Cutting a C₂₃H₁₅ radical with five hexagons into fragments: lower bounds in the Hubbard model

The molecule is C₂₃H₁₅, with the SMILES [CH2]c1cc2cccc3ccc4ccc(-c5ccccc5)c1c4c32. Its 23 carbons, numbered in that order, have one π orbital each, and the 27 bonds are 1–2–…–20, 21–22–23, 2–21, 4–23, 8–23, 11–22, 14–21 and 15–20. The Hamiltonian is H = −t Σ hᵢⱼ + U Σ nᵢ↑nᵢ↓, where hᵢⱼ = Σσ (c†ᵢσ cⱼσ + h.c.) hops along a bond. Here t = 1 and U = 2, so energies are in units of t.

We bound E₀, the lowest energy of this finite lattice model with 23 π electrons, using interacting pieces of at most six atoms.

Bounds are rounded outwards (lower ones down, upper ones up), unless marked “about”. Gaps and percentages come from the printed numbers.

From above, the best determinant found gives −20.481 and a matrix-product state of bond dimension 300 gives E₀ ≤ −21.841, with a hopping energy of −30.2. For a lower bound, put xᵢ = nᵢ − 1 and qᵢ = xᵢ²/2. Since Σxᵢ = 0, the on-site terms equal 2Σqᵢ. If H is cut into pieces, E₀ is at least the sum of their lowest eigenvalues, each taken over all electron numbers N and spins S (Anderson's bound).

Start with the bonds. Each term is shared equally among those of the 27 pieces that contain it. Like pieces share a row.

piece | how many | N, S | energy ≥
−h₁₂ + 2q₁ + (2/3)q₂ | 1 | 2, 0 | −1.4416
−h₂₃ + (2/3)q₂ + q₃ | 10 | 2, 0 | −1.6263
−h₂,₂₁ + (2/3)(q₂ + q₂₁) | 8 | 2, 0 | −1.6943
−h₅₆ + q₅ + q₆ | 8 | 2, 0 | −1.5616

So E₀ ≥ −1.4416 − 10×1.6263 − 8×1.6943 − 8×1.5616 = −43.7518. The pieces' ground states disagree: ⟨q₂⟩ is 0.171 in {1, 2} but 0.209 in {2, 21} (the symmetry-averaged trial state has 0.191). Moving a little of a term to the piece where it contributes the higher energy raises the sum.

The next table tunes the shares, then adds a free-electron piece that spans the whole graph (its minimum is −Σ|one-electron levels|), and then lets overlapping pieces trade terms Sᵢ·Sⱼ, xᵢxⱼ and longer hops that cancel in the sum. A piece that lies inside a larger one is dropped. A linking piece is a bond that those rings miss, with its neighbours if that makes at most six.

pieces | how many | atoms in each | equal | tuned | free piece | trades | gap/hopping energy | seconds
bonds | 27 | 2 | −43.76 | −43.72 | −29.11 | −29.11 | 24% | 6.2
stars (an atom and its neighbours) | 22 | 3–4 | −26.94 | −24.81 | −24.69 | −24.57 | 9.0% | 7.8
connected triples | 40 | 3 | −29.99 | −28.47 | −25.91 | −25.84 | 13% | 18
hexagons with linking pieces | 7 | 4–6 | −25.91 | −25.29 | −24.24 | −23.96 | 7.0% | 26
connected sets of four | 69 | 4 | −30.37 | −24.51 | −24.40 | −23.63 | 5.9% | 110
bonds with all their neighbours | 26 | 4–6 | −27.08 | −24.27 | −24.15 | −22.89 | 3.5% | 100

For the bonds with all their neighbours, the three steps remove 54%, 2% and 24% of the equal shares' gap. The connected sets of four end above the hexagons with linking pieces, although the latter have up to six atoms. Without the free piece, the tuned bonds do worse than simply dropping U, which gives about −31.73.

Here is a whole certificate on the hexagons with linking pieces, with the shares from the column “free piece” rounded. A piece's slack is its mean in the trial state less its bound.

piece | copies | N, S | energy ≥ | slack
−0.8h₁₂ − 0.6h₂₃ − 0.5h₂,₂₁ + 2q₁ + 2.3q₂ | 1 | tie, 3 to 5 electrons | −1.481 | 0.113
−0.2(h₂₃ + h₂₁,₂₂) − 0.1h₂,₂₁ − 0.5h₃₄ − 0.3h₄,₂₃ − 0.4h₂₂,₂₃ − 0.3q₂ + 2q₃ + 1.3q₄ + 0.7q₂₁ + 1.4q₂₂ + 1.6q₂₃ | 1 | 6, 0 | −1.138 | 0.677
−0.5(h₄₅ + h₇₈) − 0.9h₅₆ − h₆₇ − 0.1h₈,₂₃ + 0.7q₄ + 2(q₅ + q₆ + q₇) + 0.8q₈ − 0.1q₂₃ | 1 | 6, 0 | −2.496 | 0.220
−0.5(h₈₉ + h₁₀,₁₁) − 0.2h₈,₂₃ − 0.9h₉,₁₀ − 0.1h₁₁,₂₂ + 1.2q₈ + 2(q₉ + q₁₀) + 0.9q₁₁ + 0.5q₂₃ | 1 | 6, 0 | −1.674 | 0.314
−0.6h₁₁,₁₂ − 0.2h₁₁,₂₂ − 0.8h₁₂,₁₃ − 0.4h₁₃,₁₄ − 0.1(h₁₄,₂₁ + h₂₁,₂₂) + 1.1q₁₁ + 2q₁₂ + 2.1q₁₃ + 0.2q₁₄ + 0.6(q₂₁ + q₂₂) | 1 | 6, 0 | −1.668 | 0.295
−0.3h₁₃,₁₄ − 0.7h₁₄,₁₅ − 0.4h₁₄,₂₁ − 0.5(h₁₅,₁₆ + h₁₅,₂₀) − 0.1q₁₃ + 1.8q₁₄ + 1.9q₁₅ + 0.7q₂₁ | 1 | tie, 5 to 7 electrons | −1.908 | 0.260
−0.3(h₁₅,₁₆ + h₁₅,₂₀) − 0.9(h₁₆,₁₇ + h₁₉,₂₀) − (h₁₇,₁₈ + h₁₈,₁₉) + 0.1q₁₅ + 2(q₁₆ + q₁₇ + q₁₈ + q₁₉ + q₂₀) | 1 | 6, 0 | −3.780 | 0.097
−0.2(h₁₂ + h₂₃ + h₁₂,₁₃ + h₁₅,₁₆ + h₁₅,₂₀) − 0.4(h₂,₂₁ + h₁₁,₁₂) − 0.5(h₃₄ + h₄₅ + h₇₈ + h₈₉ + h₁₀,₁₁ + h₁₄,₂₁) − 0.7(h₄,₂₃ + h₈,₂₃ + h₁₁,₂₂ + h₂₁,₂₂) − 0.1(h₅₆ + h₉,₁₀ + h₁₆,₁₇ + h₁₉,₂₀) − 0.3(h₁₃,₁₄ + h₁₄,₁₅) − 0.6h₂₂,₂₃ | 1 | free | −10.248 | 0.575

So E₀ ≥ −1.481 − 1.138 − 2.496 − 1.674 − 1.668 − 1.908 − 3.780 − 10.248 = −24.393. The slacks add up to 2.551, which is this certificate's gap up to rounding, and 27% of that lies in the piece on {2, 3, 4, 21, 22, 23}. The best entry in the table of all the cuts gives −22.89 ≤ E₀ ≤ −21.841.